Raising a lower bound for paired electrons, a few operators at a time: 8 electrons in 6 orbitals of guanidine

Guanidine (CH₅N₃, SMILES NC(N)=N, with its heavy atoms numbered from the left). Bond lengths in Å: C–N4 1.27; N3–H7 1.01. We keep 8 electrons in 6 localized RHF/6-31G orbitals, and freeze the other 24. Filled in the mean field: 1 = σ(N3–H7), 2 = sp(N4), 3 = sp(N3), 4 = π(C–N4). Empty: 5 = π*(C–N4), 6 = σ*(N3–H7).

We keep only the states in which every orbital is empty or holds a pair (seniority zero), so that each orbital is a pseudospin. Let b_p remove the pair from orbital p, and n_p = b_p†b_p. Operators on different orbitals commute, b_p b_p = 0 and b_p b_p† = 1 − n_p. Then H = Σ ε_p n_p + Σ_(p<q) [V_pq n_p n_q + K_pq (b_p†b_q + b_q†b_p)], where ε is the energy of a pair, V the repulsion of two pairs and K the exchange integral. It is defined by these rounded values, in millihartree, and any others are zero.
ε1 = −6094, ε2 = −5303, ε3 = −5529, ε4 = −5192, ε5 = −4429, ε6 = −4017
V12 = 757, V13 = 2036, V14 = 866, V15 = 1111, V16 = 2377, V23 = 889, V24 = 1940, V25 = 1600, V26 = 738, V34 = 1003, V35 = 1222, V36 = 1927, V45 = 1613, V46 = 834, V56 = 1058
K13 = 42, K14 = 1, K15 = 6, K16 = 171, K23 = 1, K24 = 46, K25 = 28, K26 = 1, K34 = 7, K35 = 40, K36 = 25, K45 = 130, K46 = 1, K56 = 4

E₀ is the lowest energy of this H for 4 pairs. Leaving out states can only raise the energy, so a lower bound for this H is not one for the whole active space. ⟨H⟩ is linear in the moments, the expectation values of normal-ordered products. As H is real, we can take the state to be real, so that a product and its adjoint have the same moment. Minimizing ⟨H⟩ over all values of the moments that meet a chosen set of necessary conditions is a semidefinite program, and gives a lower bound (the moment or sum-of-squares hierarchy, or bootstrap).

The conditions that we impose are:
- Products of occupations have the moments of some probability distribution over determinants with 4 pairs. Any other moment has the box bounds ±0.5.
- The square O†O has ⟨O†O⟩ ≥ 0 for every real combination O of the operators in a chosen basis, so that their moment matrix ⟨A†B⟩ is positive semidefinite. The basis can hold products of b, b† and n on up to two orbitals. The matrix has a block for each change in the number of pairs: b (with nb), b† (with nb†), b†b (with 1, n and nn), bb and b†b†. A moment enters the program when it first appears in H or in a condition, so a larger basis can bring new unknowns. So we test a candidate on the known part of its matrix, leaving out the operators whose products with it are new moments.

This H is small enough to diagonalize, so we do that first. To make a trial state, we take the main kets of the exact lowest state, and optimize and round their amplitudes. This trial state, which we don't normalize, gives an upper bound. Its kets list the orbitals that hold a pair.
ψ = 500|1 2 3 4⟩ − 71|1 2 3 5⟩ − 44|2 3 4 6⟩ − 13|1 2 4 5⟩ − 8|1 3 4 5⟩ − 7|1 2 4 6⟩ + 6|2 3 5 6⟩
Its energy is U ≈ −14662.390, and its correlation energy, counted from its first ket, is 35. The orbitals hold 1.98, 2.00, 2.00, 1.96, 0.04 and 0.02 electrons. By the gap we mean U minus the lower bound, and by a gain or loss a rise or fall of the lower bound. We also use E₀ to judge our progress and decide when to stop.

We start with an empty basis. The bound is then −15130.

At each step we look for single operators or small groups that would rule out the current minimizer, and shortlist them, mainly by cheap estimates that use ψ. We try each candidate by solving again, and keep the one that raises the bound most per operator. Those that we show or work through are picked afterwards: the winner, and a sample that favours large gains and violations. Choices are made before rounding, and ties or very near ties are broken arbitrarily. Gains, losses and computed bounds follow from the rounded gaps, so a very small gain or loss shows as zero. Moments, matrix entries, weights and other diagnostics are each rounded from unrounded values, so they can disagree in the last digits, or show as zero when small. Numbers are computed in floating point unless they are called proved. Proved bounds are rounded outwards, and the windows between them come from the printed numbers, as do percentages. By the minimizer we mean the optimal moments, taken near their analytic centre if they aren't unique.

The dual solution is a certificate: it writes ⟨H⟩ as the bound plus nonnegative terms, such as weighted squares. A term's slack is its value in ψ, so the slacks add up to the gap and show where the bound, or ψ, falls short. In a tight certificate, an operator's square can therefore have a large weight only if the operator nearly annihilates ψ. A certificate's split into squares isn't unique, so squares that we quote in different places can come from different splits.

Step 1. The gap is 468. We try 13 candidates, and show 11.
Terms with most slack, taking at most one from each block: 342(0.5 + ⟨b1†b6⟩) has 141; 260(0.5 + ⟨b4†b5⟩) has 94; 92(0.5 + ⟨b2†b4⟩) has 46.
(a) The minimizer has ⟨b1†b6⟩ = −0.5 (−0.09 in ψ; coefficient 342 in ⟨H⟩, counting every term with this moment), ⟨n1⟩ = 1 and ⟨n6⟩ = 0. For O = b6 + 0.4 b1,
⟨O†O⟩ = ⟨n6⟩ + 0.16⟨n1⟩ + 0.8⟨b1†b6⟩ = 0.00 + 0.16 − 0.40 = −0.24, against 0.10 in ψ.
Adding b1 and b6 would constrain ⟨b1†b6⟩, whose box-bound term has slack 141. They gain 152.
(b) The minimizer has ⟨n1n6⟩ = 0. For O = b1†b6 + 0.4 n1,
⟨O†O⟩ = [⟨n6⟩ − ⟨n1n6⟩] + 0.16⟨n1⟩ + 0.8⟨b1†b6⟩ = 0.00 + 0.16 − 0.40 = −0.24, against 0.10 in ψ.
Adding n1 and b1†b6 would constrain ⟨b1†b6⟩, whose box-bound term has slack 141. They gain 156.
Gains from other candidates: the constant and b1†b6 → 156; b6†b1 and n6 → 153; b1†, b3† and b4† → 50; b1† and b6† → 156; b2†, b3† and b4† → 54; b3† and n3b2† → 1; b6† and n6b1† → 156; n1b6† and n6b1† → 156; n2b3† and n3b2† → 1.
We keep n1 and b1†b6. To see why b1†b6 and n1 go together, note that b1†b6|2 3 4 6⟩ = n1|1 2 3 4⟩. These kets have amplitudes −44 and 500 in ψ, so they cancel in b1†b6 + 0.088 n1. Its square averages to 0.000009 in ψ, against 0.0077 for b1†b6 alone. The new certificate has n1 in the square of b1†b6 + 0.09 n1, with weight 1932, and its cross terms with n1 supply all of the coefficient 342 of ⟨b1†b6⟩ in ⟨H⟩.

Step 2. The gap is 312. We try 13 candidates, and show 11.
Terms with most slack: 260(0.5 + ⟨b4†b5⟩) has 94; 92(0.5 + ⟨b2†b4⟩) has 46.
(a) The minimizer has ⟨b1†b3⟩ = −0.5 (0.00 in ψ; coefficient 84 in ⟨H⟩), ⟨n1⟩ = 0.99, ⟨n3⟩ = 1 and ⟨n1n3⟩ = 0.99. For O = b1†b3 + 0.4 n1,
⟨O†O⟩ = [⟨n3⟩ − ⟨n1n3⟩] + 0.16⟨n1⟩ + 0.8⟨b1†b3⟩ = 0.01 + 0.16 − 0.40 = −0.23, against 0.17 in ψ.
Adding b1†b3 would bring in the new moment ⟨n1b3†b6⟩, and constrain ⟨b1†b3⟩ and ⟨b3†b6⟩, whose box-bound terms have slack 42 + 24 = 66. It gains 35.
(b) The minimizer has ⟨b3†b4⟩ = −0.5 (0.00 in ψ; coefficient 14 in ⟨H⟩), ⟨b2†b4⟩ = −0.5 (0.00 in ψ; coefficient 92 in ⟨H⟩), ⟨b2†b3⟩ = −0.5 (0.00 in ψ; coefficient 2 in ⟨H⟩), ⟨n2⟩ = 1 and ⟨n4⟩ = 1. For O = b2† + b3† + b4†,
⟨O†O⟩ = [1 − ⟨n2⟩] + [1 − ⟨n3⟩] + [1 − ⟨n4⟩] + 2⟨b2†b3⟩ + 2⟨b2†b4⟩ + 2⟨b3†b4⟩ = 0.00 + 0.00 + 0.00 − 1.00 − 1.00 − 1.00 = −3.00, against 0.03 in ψ.
Adding b2†, b3† and b4† would constrain ⟨b2†b4⟩, ⟨b3†b4⟩ and ⟨b2†b3⟩, whose box-bound terms have slack 46 + 7 + 1 = 54. They gain 54.
(c) The minimizer has ⟨b2†b5⟩ = −0.5 (−0.02 in ψ; coefficient 56 in ⟨H⟩), ⟨b4†b5⟩ = −0.5 (−0.14 in ψ; coefficient 260 in ⟨H⟩) and ⟨n5⟩ = 0. For O = b2† + b4† + 0.6 b5†,
⟨O†O⟩ = [1 − ⟨n2⟩] + [1 − ⟨n4⟩] + 0.36[1 − ⟨n5⟩] + 2⟨b2†b4⟩ + 1.2⟨b2†b5⟩ + 1.2⟨b4†b5⟩ = 0.00 + 0.00 + 0.36 − 1.00 − 0.60 − 0.60 = −1.84, against 0.19 in ψ.
Adding b2†, b4† and b5† would constrain ⟨b4†b5⟩, ⟨b2†b4⟩ and ⟨b2†b5⟩, whose box-bound terms have slack 94 + 46 + 27 = 167. They gain 185.
Gains from other candidates: b1†b4 → 1; b1†b5 → 6; n4 and b4†b5 → 111; b4 and b5 → 111; b1†, b3† and b4† → 50; b4† and b5† → 111; b4† and n4b5† → 111; n2b3† and n3b2† → 1.
We keep b2†, b4† and b5†. Note that b4†|1 2 3 5⟩ = b5†|1 2 3 4⟩. These kets have amplitudes −71 and 500 in ψ, so they cancel in b4† + 0.14 b5†. Its square averages to 0.00001 in ψ, against 0.020 for b4† alone. The new certificate has b5† in the square of b4† + 0.22 b2† + 0.15 b5†, with weight 888, and its cross terms with b5† supply all of the coefficient 260 of ⟨b4†b5⟩ in ⟨H⟩.

In tables, O combines the new operators, and perhaps some already in the basis, so that its square has a negative average at the minimizer.

Step 3. The gap is 126.9. We try 20 candidates, and show 8.
Terms with most slack: 84(0.5 + ⟨b1†b3⟩) has 42; 80(0.5 + ⟨b3†b5⟩) has 38.
The off-diagonal moments that lower the minimizer's energy most, relative to ψ, are ⟨b1†b3⟩ = −0.5 (0.00 in ψ; coefficient 84 in ⟨H⟩), ⟨b3†b5⟩ = −0.5 (−0.03 in ψ; coefficient 80 in ⟨H⟩), ⟨b3†b6⟩ = −0.5 (−0.01 in ψ; coefficient 50 in ⟨H⟩) and ⟨b3†b4⟩ = −0.5 (0.00 in ψ; coefficient 14 in ⟨H⟩).
The minimizer has ⟨b2†b3⟩ = −0.5 (0.00 in ψ; coefficient 2 in ⟨H⟩), ⟨n2⟩ = 1.00 and ⟨n3⟩ = 1. For O = b2† + b3†,
⟨O†O⟩ = [1 − ⟨n2⟩] + [1 − ⟨n3⟩] + 2⟨b2†b3⟩ = 0.00 + 0.00 − 1.00 = −1.00, against less than 0.01 in ψ.
Adding b3† would constrain ⟨b3†b5⟩, ⟨b3†b4⟩ and ⟨b2†b3⟩, whose box-bound terms have slack 38 + 7 + 1 = 46. It gains 47.0.
Other candidates:
add | O | ⟨O†O⟩ | in ψ | gain
b1†b3 | b1†b3 + 0.4 n1 | −0.23 | 0.17 | 34.2
b1, b3, b5 | b5 + 0.5 b1 + 0.5 b3 | −0.73 | 0.49 | 33.9
b1† | b1† + b4† | −1.0 | 0.03 | 5.9
b3†, b6† | b2† + b3† + 0.6 b6† | −1.8 | 0.34 | 74.4
n2b3† | b2† + n2b3† | −1.0 | <0.01 | 1.0
n2b6† | b2† + 0.4 n2b6† | −0.24 | 0.16 | 0.9
n5b3† | n5b3† + 0.4 b5† | −0.24 | 0.14 | 38.9
We keep b3†. Note that b3†|1 2 4 5⟩ = b5†|1 2 3 4⟩. These kets have amplitudes −13 and 500 in ψ, so they cancel in b3† + 0.026 b5†. Its square averages to 0.00020 in ψ, against 0.00085 for b3† alone. The new certificate has b3† in the square of b3† + 0.03 b5† + …, with weight 1516, and its cross terms with b3† supply all of the coefficient 80 of ⟨b3†b5⟩ in ⟨H⟩.

Step 4. The gap is 79.9. We try 18 candidates, and show 10.
Terms with most slack: 84(0.5 + ⟨b1†b3⟩) has 42; 50(0.5 + ⟨b3†b6⟩) has 24.
Off the diagonal, the energy is lowered most by ⟨b1†b3⟩ = −0.5 (0.00 in ψ; coefficient 84 in ⟨H⟩), ⟨b3†b6⟩ = −0.5 (−0.01 in ψ; coefficient 50 in ⟨H⟩), ⟨b1†b5⟩ = −0.5 (0.00 in ψ; coefficient 12 in ⟨H⟩) and ⟨b5†b6⟩ = −0.5 (0.00 in ψ; coefficient 8 in ⟨H⟩).
The minimizer has ⟨b1†b3⟩ = −0.5 (0.00 in ψ; coefficient 84 in ⟨H⟩), ⟨n1⟩ = 0.99 and ⟨n3⟩ = 1.00. For O = b1† + b3†,
⟨O†O⟩ = [1 − ⟨n1⟩] + [1 − ⟨n3⟩] + 2⟨b1†b3⟩ = 0.01 + 0.00 − 1.00 = −0.99, against 0.01 in ψ.
Adding b1† would bring in the new moment ⟨b1†b2⟩, and constrain ⟨b1†b3⟩, ⟨b1†b5⟩ and ⟨b1†b4⟩, whose box-bound terms have slack 42 + 6 + 1 = 49. It gains 48.1.
Other candidates:
add | O | ⟨O†O⟩ | in ψ | gain
1, b3†b1 | b3†b1 − 0.5 n1 + 0.8 | −0.70 | 0.10 | 41.8
b1†b3 | b1†b3 + 0.4 n1 | −0.23 | 0.17 | 34.2
b1†b3, b3†b1, n3 | n1 + b1†b3 − b3†b1 − n3 | −2.0 | 0.02 | 41.8
b5, b6 | b5 + b6 | −1.0 | 0.03 | 3.9
b6† | b2† + b3† + 0.7 b6† | −0.91 | 0.47 | 27.4
n3b1† | b3† + n3b1† | −1.0 | 0.01 | 41.8
n2b6† | b2† + 0.4 n2b6† | −0.24 | 0.16 | 1.0
n3b6† | b3† + 0.4 n3b6† | −0.24 | 0.15 | 23.9
n4b6† | b4† + 0.4 n4b6† | −0.22 | 0.18 | 0.8
We keep b1†. The new certificate has b1† in the square of b1† + 0.8 b3† + 0.11 b5† + …, with weight 53, and its cross terms with b1† supply all of the coefficient 84 of ⟨b1†b3⟩ in ⟨H⟩.

Step 5. The gap is 31.8. We try 15 candidates, and show 8.
Terms with most slack: 50(0.5 + ⟨b3†b6⟩) has 24.
Off the diagonal, the energy is lowered most by ⟨b3†b6⟩ = −0.5 (−0.01 in ψ; coefficient 50 in ⟨H⟩), ⟨b5†b6⟩ = −0.5 (0.00 in ψ; coefficient 8 in ⟨H⟩), ⟨b1†b6⟩ = −0.091 (−0.087 in ψ; coefficient 342 in ⟨H⟩) and ⟨b1†b5⟩ = −0.09 (0.00 in ψ; coefficient 12 in ⟨H⟩).
The minimizer has ⟨b3†b6⟩ = −0.5 (−0.01 in ψ; coefficient 50 in ⟨H⟩), ⟨n3⟩ = 1.00, ⟨n6⟩ = 0.01 and ⟨n3n6⟩ = 0.01. For O = n6b3† + 0.4 n3b6†,
⟨O†O⟩ = [⟨n6⟩ − ⟨n3n6⟩] + 0.16[⟨n3⟩ − ⟨n3n6⟩] + 0.8⟨b3†b6⟩ = 0.00 + 0.16 − 0.40 = −0.24, against 0.15 in ψ.
Adding n3b6† and n6b3† would bring in 8 new moments, and constrain ⟨b3†b6⟩, whose box-bound term has slack 24.3. They gain 24.0, and separately they gain 24.0 and 0.0.
Other candidates:
add | O | ⟨O†O⟩ | in ψ | gain
1, b3†b6 | b3†b6 + 0.4 | −0.24 | 0.15 | 23.5
n3, b3†b6 | b3†b6 + 0.4 n3 | −0.24 | 0.15 | 23.5
b3, b5, b6 | b6 + 0.8 b5 + 0.3 b3 | −1.0 | 0.09 | 24.0
b6† | b2† + b3† + 0.7 b6† | −0.91 | 0.47 | 28.8
n3b6† | b3† + 0.4 n3b6† | −0.24 | 0.15 | 24.0
n5b6† | n5b6† + 0.4 b5† | −0.23 | 0.18 | 3.0
n5b6†, n6b5† | n5b6† + n6b5† | −1.0 | 0.03 | 4.0
We keep b6†. Note that b1†|2 3 4 6⟩ = b6†|1 2 3 4⟩. These kets have amplitudes −44 and 500 in ψ, so they cancel in b1† + 0.088 b6†. Its square averages to 0.000007 in ψ, against 0.0077 for b1† alone. The new certificate has b6† in the square of b1† + 0.15 b3† + 0.09 b6† + …, with weight 1875, and its cross terms with b6† supply all of the coefficient 50 of ⟨b3†b6⟩ in ⟨H⟩.

Step 6. The gap is 3.00. We try 12 candidates, and show 7.
Slack in each block or other part of the certificate, leaving out any that rounds to zero: box bounds 2.77, determinants 0.17, b† 0.06.
The minimizer has ⟨b5†b6⟩ = −0.5 (0.00 in ψ; coefficient 8 in ⟨H⟩), ⟨n6⟩ = 0.01 and ⟨n5n6⟩ = 0.01. For O = b5†b6 + 0.4,
⟨O†O⟩ = [⟨n6⟩ − ⟨n5n6⟩] + 0.16 + 0.8⟨b5†b6⟩ = 0.00 + 0.16 − 0.40 = −0.24, against 0.17 in ψ.
Adding the constant and b5†b6 would bring in the new moments ⟨n1b5†b6⟩ and ⟨n6b1†b5⟩, and constrain ⟨b5†b6⟩, whose box-bound term has slack 2.77. They gain 2.45, though neither helps alone.
Other candidates:
add | O | ⟨O†O⟩ | in ψ | gain
1, b6†b5 | b6†b5 + 0.4 | −0.23 | 0.18 | 2.72
n5, b5†b6 | n5 + b5†b6 | −1.0 | 0.03 | 2.77
b6†b5, n6 | b6†b5 + n6 | −1.0 | 0.03 | 2.72
b5, b6 | b5 + b6 | −1.0 | 0.03 | 2.70
n5b6† | n5b6† + 0.4 b5† | −0.23 | 0.18 | 2.13
n6b5† | n6b5† + 0.4 b6† | −0.24 | 0.17 | 2.45
We keep n6b5†. The new certificate has n6b5† in the square of n6b5† + 0.09 b6†, with weight 32, and its cross terms with n6b5† supply 5.5 of the coefficient 8 of ⟨b5†b6⟩ in ⟨H⟩.

Step 7. The gap is 0.545. We try 13 candidates.
Slack by part: b† 0.55.
Terms with most slack: the square of n6b5† + 0.88 b1† + 0.75 b3† + 0.53 b2† + … with weight 30 has 0.50.
As a check, we then solve for each operator not yet in block b†, with these gains: n1b2† → 0.000; n2b1† → 0.000; n1b3† → 0.000; n3b1† → 0.000; n1b4† → 0.000; n4b1† → 0.000; n1b5† → 0.188; n5b1† → 0.137; n1b6† → 0.000; n6b1† → 0.003; n2b3† → 0.000; n3b2† → 0.000; n2b4† → 0.000; n4b2† → 0.000; n2b5† → 0.000; n5b2† → 0.000; n2b6† → 0.000; n6b2† → 0.001; n3b4† → 0.000; n4b3† → 0.000; n3b5† → 0.000; n5b3† → 0.000; n3b6† → 0.000; n6b3† → 0.000; n4b5† → 0.000; n5b4† → 0.000; n4b6† → 0.001; n6b4† → 0.001; n5b6† → 0.317.
The best of these is also the best of our candidates. We keep n5b6†.

If a square averages to −v at the minimizer, forcing it up to zero should raise the bound by about kv²/2, where k is its stiffness. A new operator often gains more than that, since it allows other squares too. One extra solve gives the stiffness of every square: 1/k = gᵀ(∇²Φ)⁻¹g, where g is the gradient of that average with respect to the independent moments, and Φ = −μ Σ log det is the interior-point solver's barrier, summed over the blocks and scalar inequalities, at the central path's point with μ = gap/200. These estimates can be a poor guide, so we leave them out at steps where box bounds account for much of the gap, and out of a step's table, or its set of worked examples, if that has an estimate far above the gap.

Step 8. The gap is 0.228. We try 13 candidates, and show 8.
(a) The minimizer has ⟨n1n5⟩ = 0.0133 (0.020 in ψ), ⟨n1⟩ = 0.9921, ⟨n5⟩ = 0.0210, ⟨n6⟩ = 0.01, ⟨b1†b6⟩ = −0.088 and ⟨n5b1†b6⟩ = −0.001. For O = b1† − 0.6 n5b1† + 0.1 b6†,
⟨O†O⟩ = [1 − ⟨n1⟩] + 0.36[⟨n5⟩ − ⟨n1n5⟩] + 0.01[1 − ⟨n6⟩] − 1.2[⟨n5⟩ − ⟨n1n5⟩] + 0.2⟨b1†b6⟩ − 0.12⟨n5b1†b6⟩ = 0.0079 + 0.0028 + 0.0099 − 0.0092 − 0.0176 + 0.0001 = −0.0061, against 0.00023 in ψ.
Adding n5b1† would bring in the new moments ⟨n5b1†b2⟩, ⟨n5b1†b3⟩ and ⟨n5b1†b4⟩, and give the enlarged matrix the lowest eigenvalue −0.0046, whose eigenvector's square has stiffness 62000, which suggests a gain of 0.66, except that a gain can't exceed the gap. It gains 0.097.
(b) The minimizer has ⟨n3n6⟩ = 0.00789 (0.00766 in ψ). For A = n6b3† and B = b6†,
⟨A†A⟩ = ⟨n6⟩ − ⟨n3n6⟩ = 0
⟨A†B⟩ = ⟨b3†b6⟩ = −0.014, ⟨B†B⟩ = 1 − ⟨n6⟩ = 0.99
So O = A + 0.01B has ⟨O†O⟩ = −0.00018, against 0.000018 in ψ.
Adding n6b3† would bring in the new moments ⟨n6b1†b3⟩, ⟨n6b2†b3⟩ and ⟨n6b3†b4⟩, and give eigenvalue −0.00031 and stiffness 64000, so we expect 0.003. It gains 0.002.
(c) The minimizer has ⟨n5n6⟩ = 0.0076 (0.000 in ψ) and ⟨n6⟩ = 0.0079. For O = b6 − 0.6 n5b6 + 0.1 b1,
⟨O†O⟩ = ⟨n6⟩ + 0.36⟨n5n6⟩ + 0.01⟨n1⟩ − 1.2⟨n5n6⟩ + 0.2⟨b1†b6⟩ − 0.12⟨n5b1†b6⟩ = 0.0079 + 0.0027 + 0.0099 − 0.0091 − 0.0176 + 0.0001 = −0.0061, against 0.00043 in ψ.
Adding b1, b6 and n5b6 would give eigenvalue −0.0046 and stiffness 64000, so we expect 0.68, except that a gain can't exceed the gap. They gain 0.095.
Gains from other candidates: b5†b1 and b5†b6 → 0.101; b6†b4 and b6†b5 → 0.079; n5b4† and n6b4† → 0.092; n6b4† → 0.091; b1†b5† and b5†b6† → 0.097.
We keep n5b1†. The new certificate has n5b1† in the square of n5b1† − 0.5 b1† + 0.09 n5b6† + 0.001 b5† + …, with weight 3826, and its cross terms with n5b1† supply 10 of the coefficient 12 of ⟨b1†b5⟩ in ⟨H⟩.

Step 9. The gap is 0.131. We try 13 candidates, and show 9.
Terms with most slack: the square of b3† + 0.74 n5b1† + 0.36 b2† + 0.25 b4† + … with weight 227 has 0.094.
add | O | ⟨O†O⟩ | in ψ | gain
b1†b5, b6†b1, n6 | n6 − 0.9 b1†b5 + 0.1 b6†b1 | −0.0017 | 0.00046 | 0.058
b1†b5, n1n6 | n1n6 − 0.9 b1†b5 | −0.0019 | 0.00030 | 0.058
b5†b4, n5, b5†b6 | n5 + 0.8 b5†b6 + 0.1 b5†b4 | −0.013 | 0.0081 | 0.054
b6†b4, b6†b5, n6 | b6†b5 + 0.8 n6 + 0.1 b6†b4 | −0.012 | 0.0082 | 0.053
n6b1, n6b5 | n6b1 − 0.9 n6b5 | −0.0019 | 0.00030 | 0.037
n1b5† | n5b1† − 0.7 n6b5† + 0.6 b5† − 0.6 n1b5† | −0.0013 | 0.00031 | 0.060
n5b3† | b3† − 0.9 n5b3† + 0.01 b6† | −0.00017 | 0.000024 | 0.006
n6b4† | n6b4† − 0.1 n5b6† | −0.00015 | 0.00034 | 0.002
b1b6, b5b6 | b1b6 − 0.9 b5b6 | −0.0019 | 0.00030 | 0.037
We keep n1b5†. Note that n1b5†|1 2 3 4⟩ = b5†|1 2 3 4⟩. So this ket of ψ is annihilated by n1b5† − b5†. Its square averages to 0.008 in ψ, against 1.0 for n1b5† alone. The new certificate has n1b5† in the square of b5† − n6b5† − n1b5† + 0.94 n5b1†, with weight 32.

With 12 operators added, the bound is −14662.461 and the gap is 0.071. We stop here, because little is left to gain in this way.

Gains from completing one block: b†b → 0.026; b → 0.026; b† → 0.019; bb → 0.002; b†b† → 0.012.
Putting every allowed operator into the basis would leave a gap of 0.045.

To see which of the first 8 choices still matter, we take each out of the final basis in turn:
operators | gain when added | loss if removed now
n1, b1†b6 | 156 | 0.000
b2†, b4†, b5† | 185 | 235.0
b3† | 47.0 | 113.7
b1† | 48.1 | 44.3
b6† | 28.8 | 27.72
n6b5† | 2.45 | 0.785
n5b6† | 0.317 | 0.286
n5b1† | 0.097 | 0.155

For a proof in whole numbers, we take the conditions that we chose, and leave out operators or split blocks wherever that loses little. We then search for whole numbers near their sum-of-squares certificate for 10⟨H⟩, by lattice reduction and simulated annealing. Each Gram matrix Z below is given by its lower triangle. It is positive semidefinite, since in Gaussian elimination every pivot is positive, and so Σ Z_AB ⟨A†B⟩ ≥ 0.

n5b1†: 38008
b1†: −19573 19270
b3†: 0 420 14842
b2†: 0 0 10 12140
b4†: 0 10 70 460 9049
b5†: 348 −2 400 280 1300 511
n5b6†: 3425 −1701 0 0 0 6 317
n1b5†: −287 1 0 0 0 −312 0 314
n6b5†: 0 0 0 0 0 −278 27 281 276
b6†: −1724 1710 250 10 10 7 −150 0 0 155
Pivots: 38008, 9190, 14823, 12140, 9031, 304, 5.6, 0.06, 17, 0.18

Subtract the averages of all these from 10⟨H⟩. For example, these coefficients of 10⟨H⟩ split as follows:
⟨b1†b3⟩: 840 = 840 (b†)
⟨b1†b6⟩: 3420 = 3420 (b†)
⟨b2†b4⟩: 920 = 920 (b†)
⟨b2†b5⟩: 560 = 560 (b†)
⟨b3†b4⟩: 140 = 140 (b†)
⟨b3†b5⟩: 800 = 800 (b†)
⟨b3†b6⟩: 500 = 500 (b†)
⟨b4†b5⟩: 2600 = 2600 (b†)
⟨b5†b6⟩: 80 = 80 (b†)
The part of the remainder that has only occupations is −55967 − 41360⟨n1⟩ − 40890⟨n2⟩ − 40448⟨n3⟩ − 42871⟨n4⟩ − 42658⟨n5⟩ − 39735⟨n6⟩ + 7570⟨n1n2⟩ + 20360⟨n1n3⟩ + 8660⟨n1n4⟩ + 9662⟨n1n5⟩ + 23208⟨n1n6⟩ + 8890⟨n2n3⟩ + 19400⟨n2n4⟩ + 16000⟨n2n5⟩ + 7380⟨n2n6⟩ + 10030⟨n3n4⟩ + 12220⟨n3n5⟩ + 19270⟨n3n6⟩ + 16130⟨n4n5⟩ + 8340⟨n4n6⟩ + 10317⟨n5n6⟩ + 562⟨n1n5n6⟩.
Its lowest values on determinants are −146626 on n1n2n3n4, −146621 on n1n2n3n5, −146601 on n2n3n4n6, −146324 on n1n2n4n5, −146265 on n1n2n4n6 and −146242 on n1n3n4n5.
Every other moment cancels.
So E₀ ≥ −146626/10. The computed bound was −14662.461, so this shorter proof gives up 0.139.

With the trial state, we have proved −14662.600 ≤ E₀ ≤ −14662.389, a window of 0.211, or 0.60% of ψ's correlation energy. Our earlier diagonalization gave E₀ ≈ −14662.435, so the lower bound is off by 0.165 and the upper by 0.046.